Shifting the density of three strictly correlated dipoles on 9 sites of a kagome lattice

A finite lattice model has three dipoles, at most one per site. Along two unit vectors at 60°, the sites are A (2,0), B (1,1), C (3,1), D (1,2), E (2,2), F (3,2), G (1,3), H (0,4), J (1,4):

   A
  B   C
   D E F
    G
   H J

The dipolar pair energy 200/r³ is rounded to w = 200, 38, 25, 11, 7, 5, 4 at squared distances r² = 1, 3, 4, 7, 9, 12, 13. For 0 ≤ x ≤ 0.6 the mean occupations are ρ = A x, B 0.6 − x, C 0.1 + x, D 0.6 − x, E 0.4, F 0.4, G 0.4, H 0.2, J 0.3. A plan is a mixture of configurations (lists of occupied sites) with these means, and V(x) is the least mean repulsion of any plan.

The pair energies are
    B  C   D   E   F   G   H   J
A 200 38  38  25  11  11   5   4
B     25 200  38  11  25  11   7
C         38 200 200  25   7  11
D            200  25 200  38  25
E                200 200  25  38
F                     38  11  25
G                        200 200
H                            200

Lower bounds. For a potential u on the sites, let c be the least of repulsion minus summed u over the 84 configurations. Averaging over a plan gives V(x) ≥ c + Σ u_i ρ_i(x), a line of slope u_A + u_C − u_B − u_D. Each u below is optimal at the stated x, and a configuration that attains c is in brackets.
1. At x = 0, u = (0, 172, 14, 361, 203, 14, 199, 10, 10) has c = 249 − 560 = −311 (ADG) and Σuρ = 492.6 − 519x, so V ≥ 181.6 − 519x.
2. At x = 0.6, u = (18, 8, 214, 39, 214, 200, 38, 0, 17) has c = 74 − 270 = −196 (ACG) and Σuρ = 235.5 + 185x, so V ≥ 39.5 + 185x.
3. Lines 1 and 2 cross at x ≈ 0.20, where u = (0, 19, 177, 195, 359, 178, 184, 3, 9) has c = 236 − 543 = −307 (AEG) and Σuρ = 437.8 − 37x, so V ≥ 130.8 − 37x.
4. Lines 1 and 3 cross at x ≈ 0.11, where u = (0, 27, 162, 216, 351, 162, 189, 0, 0) has c = 263 − 567 = −304 (ADE) and Σuρ = 442.8 − 81x, so V ≥ 138.8 − 81x.
5. Lines 2 and 3 cross at x ≈ 0.41, where u = (6, 19, 188, 50, 225, 186, 49, 0, 17) has c = 236 − 417 = −181 (AEF) and Σuρ = 249.3 + 125x, so V ≥ 68.3 + 125x.
6. Lines 1 and 4 cross at x ≈ 0.10, where u = (0, 162, 14, 351, 203, 14, 189, 0, 0) has c = 263 − 554 = −291 (ADE) and Σuρ = 471.6 − 499x, so V ≥ 180.6 − 499x.
7. Lines 3 and 4 cross at x ≈ 0.18, where u = (0, 19, 169, 200, 351, 170, 181, 0, 1) has c = 74 − 370 = −296 (ADF) and Σuρ = 429.4 − 50x, so V ≥ 133.4 − 50x.
8. Lines 3 and 5 cross at x ≈ 0.39, where u = (4, 18, 181, 186, 356, 180, 181, 0, 12) has c = 236 − 541 = −305 (AEG) and Σuρ = 430.9 − 19x, so V ≥ 125.9 − 19x.
9. Lines 2 and 5 cross at x = 0.48, where u = (18, 19, 200, 50, 225, 186, 49, 0, 17) has c = 74 − 267 = −193 (ACG) and Σuρ = 250.5 + 149x, so V ≥ 57.5 + 149x.
10. Lines 4 and 7 cross at x ≈ 0.17, where u = (0, 26, 162, 214, 351, 163, 188, 0, 1) has c = 74 − 377 = −303 (ADF) and Σuρ = 441.3 − 78x, so V ≥ 138.3 − 78x.
11. Lines 3 and 8 cross at x ≈ 0.27, where u = (2, 16, 179, 192, 356, 180, 181, 0, 6) has c = 236 − 539 = −303 (AEG) and Σuρ = 431.3 − 27x, so V ≥ 128.3 − 27x.

Upper bounds. At both ends, and wherever the highest line changes, a plan attains it:
x = 0: 0.2 BEH + 0.2 BFG + 0.2 DEJ + 0.1 BDF + 0.1 BDJ + 0.1 CDG + 0.1 DFG costs 0.2·74 + 0.2·74 + 0.2·263 + 0.1·236 + 0.1·232 + 0.1·263 + 0.1·263 = 181.6.
Lines 1 and 6, x = 1/20 = 0.05: 0.275 BFG + 0.225 DEJ + 0.175 BEH + 0.1 BDF + 0.075 CDG + 0.075 CDJ + 0.05 ADG + 0.025 DFH costs 0.275·74 + 0.225·263 + 0.175·74 + 0.1·236 + 0.075·263 + 0.075·74 + 0.05·249 + 0.025·74 = 155.65.
Lines 6 and 4, x = 41.8/418 = 0.1: 0.3 BFG + 0.2 BEH + 0.2 DEJ + 0.1 ADF + 0.1 CDG + 0.1 CDJ costs 0.3·74 + 0.2·74 + 0.2·263 + 0.1·74 + 0.1·263 + 0.1·74 = 130.7.
Lines 4 and 10, x = 0.5/3 = 1/6: 4/15 BFG + 4/15 CDJ + 1/6 BEH + 2/15 AEG + 1/15 DEF + 1/30 ADF + 1/30 DEJ + 1/30 DFH costs (4/15)·74 + (4/15)·74 + (1/6)·74 + (2/15)·236 + (1/15)·425 + (1/30)·74 + (1/30)·263 + (1/30)·74 = 125.3.
Lines 10 and 7, x = 4.9/28 = 0.175: 0.275 CDJ + 0.25 BFG + 0.175 BEH + 0.15 AEG + 0.075 DEF + 0.025 ADF + 0.025 DFH + 0.025 DFJ costs 0.275·74 + 0.25·74 + 0.175·74 + 0.15·236 + 0.075·425 + 0.025·74 + 0.025·74 + 0.025·75 = 124.65.
Lines 7 and 3, x = 2.6/13 = 0.2: 0.3 BFG + 0.3 CDJ + 0.1 AEG + 0.1 AEH + 0.1 BEH + 0.1 DEF costs 0.3·74 + 0.3·74 + 0.1·236 + 0.1·55 + 0.1·74 + 0.1·425 = 123.4.
Lines 3 and 11, x = 2.5/10 = 0.25: 0.3 BFG + 0.3 CDJ + 0.15 AEH + 0.1 AEG + 0.05 BEF + 0.05 CEH + 0.05 DEF costs 0.3·74 + 0.3·74 + 0.15·55 + 0.1·236 + 0.05·249 + 0.05·232 + 0.05·425 = 121.55.
Lines 11 and 8, x = 2.4/8 = 0.3: 0.3 CDJ + 0.2 BFG + 0.1 AEG + 0.1 AEH + 0.1 AFG + 0.1 BEF + 0.1 CEH costs 0.3·74 + 0.2·74 + 0.1·236 + 0.1·55 + 0.1·60 + 0.1·249 + 0.1·232 = 120.2.
Lines 8 and 5, x = 57.6/144 = 0.4: 0.3 AFG + 0.2 CDJ + 0.2 CEH + 0.1 AEJ + 0.1 BCG + 0.1 BEF costs 0.3·60 + 0.2·74 + 0.2·232 + 0.1·67 + 0.1·75 + 0.1·249 = 118.3.
Lines 5 and 9, x = 10.8/24 = 0.45: 0.3 AFG + 0.2 CEH + 0.15 CDJ + 0.1 AEF + 0.1 BCG + 0.05 AEJ + 0.05 BCJ + 0.05 CEJ costs 0.3·60 + 0.2·232 + 0.15·74 + 0.1·236 + 0.1·75 + 0.05·67 + 0.05·43 + 0.05·249 = 124.55.
Lines 9 and 2, x = 18/36 = 0.5: 0.3 AFG + 0.2 CEH + 0.1 ACG + 0.1 AEF + 0.1 BCJ + 0.1 CDJ + 0.1 CEJ costs 0.3·60 + 0.2·232 + 0.1·74 + 0.1·236 + 0.1·43 + 0.1·74 + 0.1·249 = 132.
x = 0.6: 0.2 ACG + 0.2 AFG + 0.2 CEJ + 0.1 ACJ + 0.1 AEF + 0.1 CEH + 0.1 CFH costs 0.2·74 + 0.2·60 + 0.2·249 + 0.1·53 + 0.1·236 + 0.1·232 + 0.1·218 = 150.5.
Mixing neighbouring plans attains it in between, so V is exact throughout. Its greatest sag below its end-to-end chord is 47.88, and relative to that the largest gap was 97% with 2 lines, 8.6% with 3 or 4, 4.3% with 5 to 7, 1.5% with 8 and 0.46% with 9 or 10.

At a kink two potentials are optimal, so their difference stops a combination of counts n from fluctuating:
x | slope | in every optimal plan
0.05 | −519 → −499 | n(ACEF) = 1
0.1 | −499 → −81 | 148n(CEF) − 135n(BD) = 13
1/6 | −81 → −78 | n(FJ) − n(BG) − 2n(D) = −1
0.175 | −78 → −50 | n(CF) − n(BG) − 2n(D) = −1
0.2 | −50 → −37 | 13n(D) + 8n(AB) + 5n(GH) = 13, and also n(ABD) = 1
0.25 | −37 → −27 | n(ACF) = 1
0.3 | −27 → −19 | 3n(J) + n(ABC) − 3n(D) = 1, and also n(ABC) = 1
0.4 | −19 → 125 | 143n(C) + 142n(F) + 141n(J) + 138n(A) + 137n(B) + 136n(H) + 5n(E) + 4n(G) = 284, and also n(DEG) = 1
0.45 | 125 → 149 | n(AC) = 1
0.5 | 149 → 185 | 25n(CF) + 11n(AHJ) = 36
For any bias b between −499 and −81, V(x) − bx is least at x = 0.1.